Ternary alloy on the simple cubic lattice: how to share the energy among clusters

The infinite simple cubic lattice consists of the integer points (x, y, z), with metric R² = x² + y² + z². Each site holds an atom X, Y or Z. An X or Y has the energy −μ, and a pair of them has V, labelled by its symmetry class and species. Z has no energy.

class | R² | example | pairs per site
1 | 1 | (0,0,0) to (1,0,0) | 3
3 | 3 | (0,0,0) to (1,1,1) | 4

Bound the ground-state energy per site, E₀, for (V₁_XX, V₁_YY, V₁_XY, V₃_XX, V₃_YY, V₃_XY, μ_X, μ_Y) = (10, −1, 7, −4, 1, −4, 4, 13), (6, 4, −1, −1, 1, 3, 18, 4) and (12, 9, 11, 1, −2, 3, 7, 17).

With θ and P the fractions of sites and of ordered pairs that hold those species, the energy per site is E = 3V₁_XX P₁_XX + 3V₁_YY P₁_YY + 6V₁_XY P₁_XY + 4V₃_XX P₃_XX + 4V₃_YY P₃_YY + 8V₃_XY P₃_XY − μ_X θ_X − μ_Y θ_Y. If a cluster's energy ε averages to E over its symmetry images, then E₀ ≥ min ε. Equal shares divide each coefficient by the number of such terms in the cluster. Optimized shares, from a linear program, move weight between terms that are congruent under the lattice's symmetries. Consistent marginals also allow differences of congruent products that are not in H, which average to zero too. Every bound is checked exactly on all states. The clusters need not be nested, and a site's letter also stands for its value.

sites | cluster | terms in θ_X, θ_Y, P₁_XX, P₁_YY, P₁_XY, P₃_XX, P₃_YY, P₃_XY | states up to symmetry
4 | a (0,0,0), b (1,1,0), c (0,0,1), d (1,1,1) | 4, 4, 2, 2, 4, 2, 2, 4 | 27
6 | a (0,0,0), b (0,1,0), c (1,1,0), d (0,0,1), e (1,0,1), f (1,1,1) | 6, 6, 6, 6, 12, 3, 3, 6 | 92
8 | a (0,0,0), b (1,0,0), c (0,1,0), d (1,1,0), e (0,0,1), f (1,0,1), g (0,1,1), k (1,1,1) | 8, 8, 12, 12, 24, 4, 4, 8 | 267

The 4-site cluster can be checked by hand. The table below lists its states up to symmetry, with their sums of the terms in θ_X, θ_Y, P₁_XX, P₁_YY, P₁_XY, P₃_XX, P₃_YY, P₃_XY, and their energies.
For (10, −1, 7, −4, 1, −4, 4, 13), equal shares for (θ_X, θ_Y, P₁_XX, P₁_YY, P₁_XY, P₃_XX, P₃_YY, P₃_XY) are (−1, −13/4, 15, −3/2, 21/2, −8, 2, −8), which gives ε₁ ≥ −17.
For (6, 4, −1, −1, 1, 3, 18, 4), equal shares are (−9/2, −1, 9, 6, −3/2, −2, 2, 6), which gives ε₂ ≥ −14.
For (12, 9, 11, 1, −2, 3, 7, 17), equal shares are (−7/4, −17/4, 18, 27/2, 33/2, 2, −4, 6), which gives ε₃ ≥ −25/2.

abcd | sums of its terms | 4ε₁ | 2ε₂ | 4ε₃
ZZZZ | 0, 0, 0, 0, 0, 0, 0, 0 | 0 | 0 | 0
ZZZX | 1, 0, 0, 0, 0, 0, 0, 0 | −4 | −9 | −7
ZZZY | 0, 1, 0, 0, 0, 0, 0, 0 | −13 | −2 | −17
ZZXX | 2, 0, 0, 0, 0, 0, 0, 0 | −8 | −18 | −14
ZZXY | 1, 1, 0, 0, 0, 0, 0, 0 | −17 | −11 | −24
ZZYY | 0, 2, 0, 0, 0, 0, 0, 0 | −26 | −4 | −34
ZXZX | 2, 0, 1, 0, 0, 0, 0, 0 | 52 | 0 | 58
ZXZY | 1, 1, 0, 0, 1, 0, 0, 0 | 25 | −14 | 42
ZXXZ | 2, 0, 0, 0, 0, 1, 0, 0 | −40 | −22 | −6
ZXXX | 3, 0, 1, 0, 0, 1, 0, 0 | 16 | −13 | 59
ZXXY | 2, 1, 0, 0, 1, 1, 0, 0 | −11 | −27 | 43
ZXYZ | 1, 1, 0, 0, 0, 0, 0, 1 | −49 | 1 | 0
ZXYX | 2, 1, 1, 0, 0, 0, 0, 1 | 7 | 10 | 65
ZXYY | 1, 2, 0, 0, 1, 0, 0, 1 | −20 | −4 | 49
ZYZY | 0, 2, 0, 1, 0, 0, 0, 0 | −32 | 8 | 20
ZYXX | 2, 1, 0, 0, 1, 0, 0, 1 | −11 | −11 | 59
ZYXY | 1, 2, 0, 1, 0, 0, 0, 1 | −68 | 11 | 37
ZYYZ | 0, 2, 0, 0, 0, 0, 1, 0 | −18 | 0 | −50
ZYYX | 1, 2, 0, 0, 1, 0, 1, 0 | 20 | −12 | 9
ZYYY | 0, 3, 0, 1, 0, 0, 1, 0 | −37 | 10 | −13
XXXX | 4, 0, 2, 0, 0, 2, 0, 0 | 40 | −8 | 132
XXXY | 3, 1, 1, 0, 1, 1, 0, 1 | 13 | −6 | 132
XXYY | 2, 2, 0, 0, 2, 0, 0, 2 | −14 | −4 | 132
XYXY | 2, 2, 1, 1, 0, 0, 0, 2 | −44 | 32 | 126
XYYX | 2, 2, 0, 0, 2, 1, 1, 0 | 26 | −28 | 76
XYYY | 1, 3, 0, 1, 1, 0, 1, 1 | −31 | 10 | 70
YYYY | 0, 4, 0, 2, 0, 0, 2, 0 | −48 | 24 | 8

For (10, −1, 7, −4, 1, −4, 4, 13), take species X where 2x + 2y + z ≡ 0 mod 4; species Z for 2; otherwise species Y (4-site cell). Its moments (θ_X, θ_Y, P₁_XX, P₁_YY, P₁_XY, P₃_XX, P₃_YY, P₃_XY) are (1/4, 1/2, 0, 1/3, 1/12, 0, 0, 1/4), so E₀ ≤ −13. The table gives a lowest state of each cluster under equal shares, and its lower bounds. Gaps, in brackets, are relative to the ordering energy (a uniformly random configuration’s energy minus this one’s), −26/9 + 13 = 91/9. Optimized shares and consistent marginals gain nothing on these clusters.

sites | lowest state | equal
4 | ZYXY | −17 (40%)
6 | ZXZYYY | −27/2 (4.9%)
8 | ZXXZYYYY | −13

So E₀ = −13.

For (6, 4, −1, −1, 1, 3, 18, 4), take species Y at (0,0,0); species Z at (0,1,0); otherwise species X, with periods (1,0,1), (1,0,−1), (0,2,0) (4-site cell). Its moments are (1/2, 1/4, 1/6, 0, 1/6, 1/2, 0, 0), so E₀ ≤ −10. Gaps, in brackets, are relative to the ordering energy, −2 + 10 = 8. Optimized shares and consistent marginals gain nothing on these clusters.

sites | lowest state | equal
4 | XYYX | −14 (50%)
6 | XXYYXX | −32/3 (8.3%)
8 | ZXXZYXXY | −10

So E₀ = −10.

For (12, 9, 11, 1, −2, 3, 7, 17), take species Y where x + y + z ≡ 0 mod 2; otherwise species Z (2-site cell). Its moments are (0, 1/2, 0, 0, 0, 0, 0, 0), so E₀ ≤ −17/2. Gaps, in brackets, are relative to the ordering energy, 77/9 + 17/2 = 307/18. Optimized shares and consistent marginals gain nothing on these clusters.

sites | lowest state | equal
4 | ZYYZ | −25/2 (23%)
6 | ZYZYZY | −17/2
8 | ZYYZYZZY | −17/2

So E₀ = −17/2.

The linear programs for the two largest clusters took 0.06 s on 6 sites and 0.1 s on 8 sites.